A Schur complement for the transverse-field Ising model on a graph of five sites and seven bonds

The bonds ⟨ij⟩ are 1–2, 1–3, 1–4, 2–3, 2–4, 3–4, 4–5. With Pauli matrices, H = Σ J ZᵢZⱼ − Σ h Xᵢ. Enclose the lowest eigenvalue E₀ for
  (a) J = −1 on 1–4, 2–4, 3–4 and −2 elsewhere; h = 2 on site 5 and 1 elsewhere
  (b) J = 1; h = 2
  (c) J = −1; h = 1

Bounds, including intermediate ones, are rounded outwards (lower ones down, upper ones up). Percentages come from the rounded numbers as printed.

(a) No off-diagonal element is positive, so by Perron–Frobenius some ground state is nonnegative and has every symmetry. Up to the site permutations (1 2 3) and (1 2), and flipping all spins, the amplitudes (with their weights) are ψ₁ on ↑↑↑↑↑ (2), ψ₂ on ↓↑↑↑↑ (6), ψ₃ on ↑↑↑↓↑ (2), ψ₄ on ↑↑↑↑↓ (2), ψ₅ on ↓↓↑↑↑ (6), ψ₆ on ↓↑↑↓↑ (6), ψ₇ on ↓↑↑↑↓ (6), ψ₈ on ↑↑↑↓↓ (2). The weight w counts the configurations that share an amplitude. H is symmetric for the squared norm Σ wψ², and ⟨H⟩ = Σ wψ(Hψ)/Σ wψ². On the amplitudes, H acts as
  (Hψ)₁ = −11ψ₁ − 3ψ₂ − ψ₃ − 2ψ₄
  (Hψ)₂ = −ψ₁ − ψ₂ − 2ψ₅ − ψ₆ − 2ψ₇
  (Hψ)₃ = −ψ₁ − ψ₃ − 3ψ₆ − 2ψ₈
  (Hψ)₄ = −2ψ₁ − 7ψ₄ − 3ψ₇ − ψ₈
  (Hψ)₅ = −2ψ₂ + ψ₅ − 2ψ₆ − ψ₇ − ψ₈
  (Hψ)₆ = −ψ₂ − ψ₃ − 2ψ₅ + 5ψ₆ − 2ψ₇
  (Hψ)₇ = −2ψ₂ − ψ₄ − ψ₅ − 2ψ₆ + 3ψ₇
  (Hψ)₈ = −2ψ₃ − ψ₄ − 3ψ₅ − 5ψ₈

Single out ψ₁, which has the lowest diagonal entry. Call its index a, and write Hₐₖ for the coefficient of ψₖ in (Hψ)ₐ. The block Q of the other amplitudes has no positive off-diagonal element. So for any positive vector u, it exceeds the diagonal matrix of the ratios dₖ = (Qu)ₖ/uₖ by a sum of squares. Eliminating those amplitudes then proves H ≥ E, if E is below every dₖ and Σₖ HₐₖHₖₐ/(dₖ − E) ≤ Hₐₐ − E. With u = (1, …, 1) the ratios are −6, −6, −11, −5, −1, −3, −11, and E = −13.38 passes:
  3/(−6 + 13.38) + 1/(−6 + 13.38) + 4/(−11 + 13.38) ≤ 2.2227 ≤ −11 + 13.38 = 2.38.

With u = (2, 2, 5, 1, 1, 1, 2) the ratios are −7/2, −9/2, −8, −8, −3, −9, −11, and E = −12.38 passes:
  3/(−7/2 + 12.38) + 1/(−9/2 + 12.38) + 4/(−8 + 12.38) ≤ 1.3780 ≤ −11 + 12.38 = 1.38.

For an upper bound, ψ = (28, 3, 3, 12, 1, 1, 1, 3) has Hψ = (−344, −36, −40, −146, −11, −5, −18, −36) and ⟨H⟩ = (−19264 − 648 − 240 − 3504 − 66 − 30 − 108 − 216)/(1568 + 54 + 18 + 288 + 6 + 6 + 6 + 18) = −6019/491 ≤ −12.2586. Second-order perturbation theory, Hₐₐ − Σₖ HₐₖHₖₐ/(Hₖₖ − Hₐₐ), gives −11 − 3/10 − 1/10 − 1 = −12.4, provably too low.

Hence −12.38 ≤ E₀ ≤ −12.2586, a gap of 9.6% of the trial energy's depth below the best unsymmetrized configuration (at −11). Numerically (uncertified) E₀ ≈ −12.2743, so the lower bound has 87% of the slack.

(b) Now
  (Hψ)₁ = 7ψ₁ − 6ψ₂ − 2ψ₃ − 2ψ₄
  (Hψ)₂ = −2ψ₁ + ψ₂ − 4ψ₅ − 2ψ₆ − 2ψ₇
  (Hψ)₃ = −2ψ₁ − ψ₃ − 6ψ₆ − 2ψ₈
  (Hψ)₄ = −2ψ₁ + 5ψ₄ − 6ψ₇ − 2ψ₈
  (Hψ)₅ = −4ψ₂ − ψ₅ − 2ψ₆ − 2ψ₇ − 2ψ₈
  (Hψ)₆ = −2ψ₂ − 2ψ₃ − 2ψ₅ − 3ψ₆ − 4ψ₇
  (Hψ)₇ = −2ψ₂ − 2ψ₄ − 2ψ₅ − 4ψ₆ − ψ₇
  (Hψ)₈ = −2ψ₃ − 2ψ₄ − 6ψ₅ + ψ₈

Single out ψ₆. With u = (1, …, 1) the ratios are −3, −7, −5, −5, −9, −7, −9, and E = −11.33 passes:
  4/(−7 + 11.33) + 12/(−5 + 11.33) + 4/(−9 + 11.33) + 16/(−7 + 11.33) ≤ 8.2315 ≤ −3 + 11.33 = 8.33.

With u = (3, 4, 5, 3, 5, 5, 4) the ratios are −19/3, −8, −19/5, −29/3, −39/5, −29/5, −21/2, and E = −10.76 passes:
  4/(−8 + 10.76) + 12/(−19/5 + 10.76) + 4/(−39/5 + 10.76) + 16/(−29/5 + 10.76) ≤ 7.7506 ≤ −3 + 10.76 = 7.76.

For an upper bound, ψ = (5, 8, 11, 6, 10, 13, 10, 8) has Hψ = (−47, −88, −115, −56, −104, −137, −110, −86) and ⟨H⟩ = (−470 − 4224 − 2530 − 672 − 6240 − 10686 − 6600 − 1376)/(50 + 384 + 242 + 72 + 600 + 1014 + 600 + 128) ≤ −10.6142. Second-order perturbation theory gives −3 − 1 − 6 − 2 − 8 = −20, provably too low.

Hence −10.76 ≤ E₀ ≤ −10.6142, a gap of 1.9% of the trial energy's depth below the best unsymmetrized configuration (at −3). Numerically E₀ ≈ −10.6222, so the lower bound has 95% of the slack.

(c) Now
  (Hψ)₁ = −7ψ₁ − 3ψ₂ − ψ₃ − ψ₄
  (Hψ)₂ = −ψ₁ − ψ₂ − 2ψ₅ − ψ₆ − ψ₇
  (Hψ)₃ = −ψ₁ + ψ₃ − 3ψ₆ − ψ₈
  (Hψ)₄ = −ψ₁ − 5ψ₄ − 3ψ₇ − ψ₈
  (Hψ)₅ = −2ψ₂ + ψ₅ − ψ₆ − ψ₇ − ψ₈
  (Hψ)₆ = −ψ₂ − ψ₃ − ψ₅ + 3ψ₆ − 2ψ₇
  (Hψ)₇ = −ψ₂ − ψ₄ − ψ₅ − 2ψ₆ + ψ₇
  (Hψ)₈ = −ψ₃ − ψ₄ − 3ψ₅ − ψ₈

Single out ψ₁. With u = (3, 2, 6, 2, 1, 2, 2) the ratios are −10/3, −3/2, −19/3, −9/2, −8, −11/2, −8, and E = −8.28 passes:
  3/(−10/3 + 8.28) + 1/(−3/2 + 8.28) + 1/(−19/3 + 8.28) ≤ 1.2677 ≤ −7 + 8.28 = 1.28.

With u = (7, 6, 17, 3, 3, 4, 5) the ratios are −20/7, −4/3, −6, −23/3, −5, −29/4, −37/5, and E = −8.18 passes:
  3/(−20/7 + 8.18) + 1/(−4/3 + 8.18) + 1/(−6 + 8.18) ≤ 1.1684 ≤ −7 + 8.18 = 1.18.

For an upper bound, ψ = (28, 5, 4, 12, 2, 1, 2, 3) has Hψ = (−227, −40, −30, −97, −14, −12, −19, −25) and ⟨H⟩ = (−12712 − 1200 − 240 − 2328 − 168 − 72 − 228 − 150)/(1568 + 150 + 32 + 288 + 24 + 6 + 24 + 18) = −8549/1055 ≤ −8.1033. Second-order perturbation theory gives −7 − 1/2 − 1/8 − 1/2 = −8.125, within the bounds.

Hence −8.18 ≤ E₀ ≤ −8.1033, a gap of 7.0% of the trial energy's depth below the best unsymmetrized configuration (at −7). Numerically E₀ ≈ −8.1121, so the lower bound has 89% of the slack.